An angle-dependent inverse-square term in three dimensions

(a) In polar coordinates in three dimensions, let K = −∇² − 1/r + V(θ)/r² with V = (1/4) cos θ + (1/2) cos²θ − (1/4) cos³θ (ħ²/2m = 1). Decide whether K is bounded below on states with L_z = 2, and if so enclose its lowest energy E₀ there.
(b) As in (a), with V = cos θ + (1/2) cos²θ − (1/4) cos³θ.
(c) As in (a), with V = 4 cos θ + (1/2) cos²θ − (1/4) cos³θ.

Bounds are rounded outwards (lower ones down, upper ones up). Gaps and percentages come from the rounded numbers as printed.

(a) Let Λ be the lowest level with L_z = 2 of the angular operator H = L² + V. The radial problem has Λ/r², so by Hardy's inequality K is bounded below in this sector if Λ > −1/4, and not if Λ < −1/4. Writing ψ = f(θ) sin²θ e^(2iϕ) turns H into −Δ + V on f, where Δf = f″ + 5f′ cot θ, with weight sin⁵θ, and V gains the constant 6. With c = cos θ ∈ [−1, 1] and the constant 6 included, V = −c³/4 + c²/2 + c/4 + 6.

For real W(θ), integrating ‖f′ + Wf‖² by parts gives H = A†A + U, with A = d/dθ + W and U = V + div W − W², where div W = W′ + 5W cot θ. As A†A ≥ 0, Λ ≥ inf U, and a number lies under U if the difference can be written with no negative term. With W = (bc + a) sin θ, U = b²c⁴ + (2ab − 1/4)c³ + (a² − b² + 7b + 1/2)c² + (−2ab + 6a + 1/4)c − a² − b + 6, and inf U is largest near a = −0.0299 and b = −0.0467. For W = (−c/25 − 3/100) sin θ,
  div W = −7c²/25 − 9c/50 + 1/25 and W² = −c⁴/625 − 3c³/1250 + 7c²/10000 + 3c/1250 + 9/10000
  U = c⁴/625 − 619c³/2500 + 2193c²/10000 + 169c/2500 + 60391/10000
  U − 12069/2000 = (c + 1/8)²[(1 − c)(154/625 − c/625) + 91/3100] + (1369/248000)(c + 17/74)² ≥ 0
so Λ ≥ 12069/2000 = 6.0345.

Take f = 1 − c/20, so that f′ = (1/20) sin θ. Averaging over the normalized measure, ⟨cⁿ⁺²⟩/⟨cⁿ⟩ = (n + 1)/(n + 7) and odd moments vanish, so ⟨c²⟩ = 1/7 and ⟨c⁴⟩ = 1/21. Then
  norm = ⟨c²/400 − c/10 + 1⟩ = 1/2800 + 1 = 2801/2800
  kinetic = ⟨−c²/400 + 1/400⟩ = −1/2800 + 1/400 = 3/1400
  potential = ⟨−c⁵/1600 + 21c⁴/800 − 479c³/1600 + 49c²/100 − 7c/20 + 6⟩ = 1/800 + 7/100 + 6 = 4857/800
and Λ ≤ (3/1400 + 4857/800)/(2801/2800) = 34011/5602 < 6.071225.

So K is bounded below in this sector. Its Friedrichs extension has E₀ = −1/(1 + 2√(Λ + 1/4))², which increases with Λ: E₀ ≥ −1/(1 + 2√(12569/2000))² > −0.027651 and E₀ ≤ −1/(1 + 2√(70823/11204))² < −0.027516.

So −0.027651 ≤ E₀ ≤ −0.027516, a gap of 0.49% of the binding energy. Numerically (uncertified) E₀ ≈ −0.0275200. On the same scale the lower bound misses it by 0.48%, and the upper by 0.015%.

(b) With c = cos θ ∈ [−1, 1] and the constant 6 included, V = −c³/4 + c²/2 + c + 6.

With W = (bc + a) sin θ, U = b²c⁴ + (2ab − 1/4)c³ + (a² − b² + 7b + 1/2)c² + (−2ab + 6a + 1)c − a² − b + 6, and inf U is largest near a = −0.151 and b = −0.0533. For W = (−11c/200 − 3/20) sin θ,
  div W = −77c²/200 − 9c/10 + 11/200 and W² = −121c⁴/40000 − 33c³/2000 − 779c²/40000 + 33c/2000 + 9/400
  U = 121c⁴/40000 − 467c³/2000 + 5379c²/40000 + 167c/2000 + 2413/400
  U − 301/50 = (1 − c)[(576/3125)(c + 25/96)² + c²(9231/200000 − 121c/40000)] ≥ 0
so Λ ≥ 301/50 = 6.02.

Take f = 1 − c/6, so that f′ = (1/6) sin θ. Averaging over the normalized measure, ⟨cⁿ⁺²⟩/⟨cⁿ⟩ = (n + 1)/(n + 7) and odd moments vanish, so ⟨c²⟩ = 1/7 and ⟨c⁴⟩ = 1/21. Then
  norm = ⟨c²/36 − c/3 + 1⟩ = 1/252 + 1 = 253/252
  kinetic = ⟨−c²/36 + 1/36⟩ = −1/252 + 1/36 = 1/42
  potential = ⟨−c⁵/144 + 7c⁴/72 − 7c³/18 + c²/3 − c + 6⟩ = 1/216 + 1/21 + 6 = 9151/1512
and Λ ≤ (1/42 + 9151/1512)/(253/252) = 9187/1518 < 6.052043.

So K is bounded below in this sector. Its Friedrichs extension has E₀ = −1/(1 + 2√(Λ + 1/4))², which increases with Λ: E₀ ≥ −1/(1 + 2√(627/100))² = −1/(1 + √627/5)² > −0.027704 and E₀ ≤ −1/(1 + 2√(19133/3036))² < −0.027586.

So −0.027704 ≤ E₀ ≤ −0.027586, a gap of 0.43% of the binding energy. Numerically (uncertified) E₀ ≈ −0.0275884. On the same scale the lower bound misses it by 0.42%, and the upper by under 0.01%.

(c) With c = cos θ ∈ [−1, 1] and the constant 6 included, V = −c³/4 + c²/2 + 4c + 6.

With W = a sin θ, U = −c³/4 + (a² + 1/2)c² + (6a + 4)c + 6 − a², and inf U is largest near a = −0.606. For W = −(3/5) sin θ,
  div W = −18c/5 and W² = 9/25 − 9c²/25
  U = −c³/4 + 43c²/50 + 2c/5 + 141/25
  U − 1399/250 = −c³/4 + 43c²/50 + 2c/5 + 11/250 = (c + 1/5)²(43/80 − c/4) + (169/400)(c + 3/13)² ≥ 0
so Λ ≥ 1399/250 = 5.596.

Take f = 1 − 2c/3, so that f′ = (2/3) sin θ. Averaging over the normalized measure, ⟨cⁿ⁺²⟩/⟨cⁿ⟩ = (n + 1)/(n + 7) and odd moments vanish, so ⟨c²⟩ = 1/7 and ⟨c⁴⟩ = 1/21. Then
  norm = ⟨4c²/9 − 4c/3 + 1⟩ = 4/63 + 1 = 67/63
  kinetic = ⟨−4c²/9 + 4/9⟩ = −4/63 + 4/9 = 8/21
  potential = ⟨−c⁵/9 + 5c⁴/9 + 31c³/36 − 13c²/6 − 4c + 6⟩ = 5/189 − 13/42 + 6 = 2161/378
and Λ ≤ (8/21 + 2161/378)/(67/63) = 2305/402 < 5.73384.

So K is bounded below in this sector. Its Friedrichs extension has E₀ = −1/(1 + 2√(Λ + 1/4))², which increases with Λ: E₀ ≥ −1/(1 + 2√(2923/500))² > −0.02937 and E₀ ≤ −1/(1 + 2√(4811/804))² < −0.02880.

So −0.02937 ≤ E₀ ≤ −0.02880, a gap of 2.0% of the binding energy. Numerically (uncertified) E₀ ≈ −0.028839. On the same scale the lower bound misses it by 1.8%, and the upper by 0.14%.